Order of two Bloch levels at Γ in a base-centred orthorhombic lattice with space group Aea2

A particle in the infinite continuum has H = −∇² + V, with

V = −C₁ − C₂ + 1.5 C₃
C₁ = sin 2z
C₂ = cos x cos y cos z
C₃ = sin 2x sin y cos z

The coordinates are the phases bᵢ·r of the conventional cell's reciprocal basis, so ∇² = ∂x² + 1.5∂y² + 0.5∂z², with energies in units of ħ²b₁²/2m. Reciprocal vectors G = (h, j, l) have integer entries with j + l even, and |G|² = h² + 1.5j² + 0.5l².

At Bloch vector k = (0, 0, 0), sector A is even under (x, y, z) → (−x + π, y + π, z), and odd under (−x, −y, z). Sector B is odd under (−x + π, y + π, z) and (x + π, −y + π, z). Bound their lowest levels, E_A and E_B, and Δ = E_B − E_A.

Bounds are rounded outwards (lower ones down, upper ones up). Percentages, and bounds on Δ for this V, come from the printed numbers.

Term by term V ≥ −(1×1 + 1×1 + 1.5×1) = −3.5, and subdividing the cell proves V ≥ v = −2.32.

Sector A has symmetrized waves of kinetic energy 1, 3, 3, …, of which twelve are needed.

function | kinetic energy t | mean square
f₁ = sin x | 1 | 1/2
f₂ = cos x sin y sin z | 3 | 1/8
f₃ = cos x sin y cos z | 3 | 1/8
f₄ = sin x sin 2z | 3 | 1/4
f₅ = sin 2x cos y sin z | 6 | 1/8
f₆ = sin 2x cos y cos z | 6 | 1/8
f₇ = cos x sin y sin 3z | 7 | 1/8
f₈ = sin x cos 4z | 9 | 1/4
f₉ = sin 2x cos y sin 3z | 10 | 1/8
f₁₀ = cos 3x sin y sin z | 11 | 1/8
f₁₁ = cos 3x sin y cos z | 11 | 1/8
f₁₂ = cos 3x sin y sin 3z | 15 | 1/8

C₁f₁ = f₄
C₂f₁ = (1/2) f₆
C₃f₁ = (1/2) f₃ − (1/2) f₁₁
Vf₁ = 0.75 f₃ − f₄ − 0.5 f₆ − 0.75 f₁₁
C₁f₄ = (1/2) f₁ − (1/2) f₈
C₂f₄ = (1/4) f₅ + (1/4) f₉
C₃f₄ = (1/4) f₂ + (1/4) f₇ − (1/4) f₁₀ − (1/4) f₁₂
Vf₄ = −0.5 f₁ + 0.375 f₂ − 0.25 f₅ + 0.375 f₇ + 0.5 f₈ − 0.25 f₉ − 0.375 f₁₀ − 0.375 f₁₂

So f₁ has energy θ = 1, and squared couplings (after normalization) w₃ = 0.75²/4 = 0.140625, w₄ = 1²/2 = 0.5, w₆ = 0.5²/4 = 0.0625 and w₁₁ = 0.75²/4 = 0.140625. Orthogonal to f₁ and f₄, H ≥ t + v ≥ 3 − 2.32 = 0.68. So E = 0.339 is a lower bound if the Schur complement of H − E on f₁ and f₄ is nonnegative. Each other function lowers that by at most the product of its couplings over t + v − E, which leaves 1/2 × [[a, b], [b, c]], with
a = 0.661 − 0.140625/0.341 − 0.0625/3.341 − 0.140625/8.341 ≥ 0.213
c = 1.3305 − (9/256)/0.341 − 0.015625/3.341 − (9/256)/4.341 − 0.125/6.341 − 0.015625/7.341 − (9/256)/8.341 − (9/256)/12.341 ≥ 1.1857
b = −0.5
As a > 0 and ac ≥ b², E_A ≥ 0.339. From above, f₁ + u f₄ has energy (1 − u + 1.5 u²)/(1 + 0.5 u²), and u = 0.45 gives E_A ≤ 0.776.

Sector B starts at t = 1, 2, 2, …, of which 15 are needed.

function | t | mean square
g₁ = cos x | 1 | 1/2
g₂ = cos y cos z | 2 | 1/4
g₃ = cos y sin z | 2 | 1/4
g₄ = sin x sin y cos z | 3 | 1/8
g₅ = sin x sin y sin z | 3 | 1/8
g₆ = cos x sin 2z | 3 | 1/4
g₇ = cos 2x cos y cos z | 6 | 1/8
g₈ = cos 2x cos y sin z | 6 | 1/8
g₉ = cos y sin 3z | 6 | 1/4
g₁₀ = sin x sin y sin 3z | 7 | 1/8
g₁₁ = cos x cos 4z | 9 | 1/4
g₁₂ = cos 2x cos y sin 3z | 10 | 1/8
g₁₃ = sin 3x sin y cos z | 11 | 1/8
g₁₄ = sin 3x sin y sin z | 11 | 1/8
g₁₅ = sin 3x sin y sin 3z | 15 | 1/8

C₁g₁ = g₆
C₂g₁ = (1/2) g₂ + (1/2) g₇
C₃g₁ = (1/2) g₄ + (1/2) g₁₃
Vg₁ = −0.5 g₂ + 0.75 g₄ − g₆ − 0.5 g₇ + 0.75 g₁₃
C₁g₆ = (1/2) g₁ − (1/2) g₁₁
C₂g₆ = (1/4) g₃ + (1/4) g₈ + (1/4) g₉ + (1/4) g₁₂
C₃g₆ = (1/4) g₅ + (1/4) g₁₀ + (1/4) g₁₄ + (1/4) g₁₅
Vg₆ = −0.5 g₁ − 0.25 g₃ + 0.375 g₅ − 0.25 g₈ − 0.25 g₉ + 0.375 g₁₀ + 0.5 g₁₁ − 0.25 g₁₂ + 0.375 g₁₄ + 0.375 g₁₅

Here θ = 1, and w₂ = 0.5²/2 = 0.125, w₄ = 0.75²/4 = 0.140625, w₆ = 1²/2 = 0.5, w₇ = 0.5²/4 = 0.0625 and w₁₃ = 0.75²/4 = 0.140625. Keeping g₁ and g₆, with E = −0.44 below 2 − 2.32:
a = 1.44 − 0.125/0.12 − 0.140625/1.12 − 0.0625/4.12 − 0.140625/9.12 ≥ 0.242
c = 1.72 − 0.03125/0.12 − (9/256)/1.12 − 0.046875/4.12 − (9/256)/5.12 − 0.125/7.12 − 0.015625/8.12 − (9/256)/9.12 − (9/256)/13.12 ≥ 1.383
b = −0.5
As a > 0 and ac ≥ b², E_B ≥ −0.44. From above, g₁ + u g₆ has energy (1 − u + 1.5 u²)/(1 + 0.5 u²), and u = 0.45 gives E_B ≤ 0.78.

So far −1.216 ≤ Δ ≤ 0.441, which leaves the order open. Now let P project on a sector's n functions of least kinetic energy, listed above or not. Ritz's upper bound ignores the rest. Schur's lower bound keeps the couplings to them, but lowers V to −2.32 among them. Aronszajn's lowers W = V + 2.32 ≥ 0 to WP(PWP)⁻¹PW, and also bounds the second level, which Temple's inequality needs.

sector | n | Ritz (upper) | Schur | Aronszajn | Temple | (upper − best lower)/splitting | time
A | 1 | 1.00 | 0.01 | 0.17 | no bound | 686% | 4 ms
A | 5 | 0.708 | 0.655 | 0.658 | 0.541 | 41% | 4 ms
A | 11 | 0.690 | 0.665 | 0.666 | 0.577 | 20% | 5 ms
A | 25 | 0.6714 | 0.6701 | 0.6702 | 0.6627 | 0.99% | 6 ms
A | 59 | 0.670412 | 0.670374 | 0.670375 | 0.669922 | 0.031% | 12 ms
A | 131 | 0.67037789 | 0.67037778 | 0.67037778 | 0.67037565 | 9.1×10⁻⁵% | 45 ms
B | 1 | 1.00 | −0.47 | −0.37 | no bound | 1133% | 3 ms
B | 3 | 0.87 | −0.05 | 0.12 | no bound | 620% | 3 ms
B | 7 | 0.594 | 0.528 | 0.533 | 0.219 | 50% | 3 ms
B | 19 | 0.567 | 0.545 | 0.546 | 0.380 | 17% | 5 ms
B | 45 | 0.549507 | 0.549412 | 0.549414 | 0.547638 | 0.077% | 8 ms
B | 109 | 0.5494271 | 0.5494220 | 0.5494220 | 0.5492744 | 0.0042% | 23 ms
B | 247 | 0.54942237 | 0.54942236 | 0.54942236 | 0.54942230 | 8.3×10⁻⁶% | 0.1 s

Hence −0.12095553 ≤ Δ ≤ −0.12095541, and B is lower. Among all the levels at this k (uncertified), E_A is band 3 and E_B is band 2.

First-order perturbation theory gives Δ = 0, missing the splitting. Second order gives 1 − 0.640625/2 − 0.0625/5 − 0.140625/10 ≈ 0.653 for A, which is provably too low, by about 14% of |Δ|. For B it gives 1 − 0.125/1 − 0.640625/2 − 0.0625/5 − 0.140625/10 ≈ 0.528, which is provably too low, by about 18% of |Δ|.

By Hellmann–Feynman, ⟨C⟩ is a level's slope in that term's amplitude. Every term has mean 0 in f₁ and g₁. The means in the converged states are uncertified, and the last column is proved.

term | mean in state A | in state B | Δ without the term
C₁ | 0.42 | 0.44 | [−0.109, −0.108]
C₂ | 0.03 | 0.25 | [−0.000001, 0.000001]
C₃ | −0.12 | −0.10 | [−0.133, −0.132]